An electron in a tetragonal nanocrystal with 18 facets

In nm, the crystal is cut out by z ≤ 3, x + z ≤ 6 and 2x + z ≤ 10, with their images under all sign changes and the exchange of x and y. Bound the lowest eigenvalue λ of the continuum −∇² with hard walls, and the confinement energy 38.1λ/m meV for an effective mass of m = 0.2 electron masses.

Bounds are rounded outwards (lower ones down, upper ones up). Gaps, percentages and energies in meV come from the printed bounds.

facet | copies | corners | area | distance from (0, 0, 0) | copies×area/distance
z = 3 | 2 | (−3, −3, 3), (3, −3, 3), (3, 3, 3), (−3, 3, 3) | 36 | 3 | 24
x + z = 6 | 8 | (4, −4, 2), (4, 4, 2), (3, 3, 3), (3, −3, 3) | 7√2 | 3√2 | 56/3
2x + z = 10 | 8 | (5, −5, 0), (5, 5, 0), (4, 4, 2), (4, −4, 2) | 9√5 | 2√5 | 36

The volume is 72 + 112 + 240 = 424, and a ball of that volume has a lower level (Faber–Krahn), so λ ≥ 0.4544. A trial state that is constant on scaled copies of the surface gives λ ≤ π²Σ(area/distance)/(3×volume) ≈ π²×78.667/(3×424.00), at most 0.6104.

The section at height z or −z has the area S = 100 − 20z + z² for 0 ≤ z ≤ 2 and 144 − 48z + 4z² for 2 ≤ z ≤ 3. By Faber–Krahn in the plane it costs at least V = (2.4048255…)²π/S, so the lowest level of −f″ + Vf is a lower bound. With each slab's least V, integrate −f″ + Vf = 0.491f downwards from f(3) = 0:

down to z | largest S | V ≥ | −f′/f
2.8 | 40.96 | 0.443 | 5.00
2.6 | 46.24 | 0.392 | 2.49
2.4 | 51.84 | 0.350 | 1.64
2.2 | 57.76 | 0.314 | 1.21
2 | 64.00 | 0.283 | 0.939
1.8 | 67.24 | 0.270 | 0.753
1.6 | 70.56 | 0.257 | 0.613
1.4 | 73.96 | 0.245 | 0.502
1.2 | 77.44 | 0.234 | 0.409
1 | 81.00 | 0.224 | 0.329
0.8 | 84.64 | 0.214 | 0.256
0.6 | 88.36 | 0.205 | 0.189
0.4 | 92.16 | 0.197 | 0.125
0.2 | 96.04 | 0.189 | 0.063
0 | 100.0 | 0.181 | 0.00077

With no node and f still growing at the middle, λ ≥ 0.491. Among states even under x → −x, y → −y and z → −z, Liu's Crouzeix–Raviart bound (9710 faces) puts the first two levels above 0.506 and 1.32. Given the second, Lehmann–Goerisch turns each Ritz upper bound into a lower one, here with polynomials on 80 tetrahedra:

degree | functions | lower | upper | gap/upper | time
2 | 107 | 0.5301 | 0.5394 | 1.7% | 20 ms
3 | 359 | 0.53364 | 0.53411 | 0.088% | 50 ms
4 | 850 | 0.53380 | 0.53391 | 0.021% | 0.1 s
6 | 2869 | 0.533849 | 0.533866 | 0.0032% | 0.4 s

With 0.533849 ≤ λ ≤ 0.533866, the energy is 101.698 to 101.702 meV, of which Faber–Krahn proves 85% and the slices 92%. The lowest level that is odd under x → −x lies in [0.91598, 0.91629], by the same method, so it is 72.792 to 72.856 meV higher. The lowest level that is odd under z → −z lies in [1.40471, 1.40525], by the same method, so it is 165.89 to 166.01 meV higher.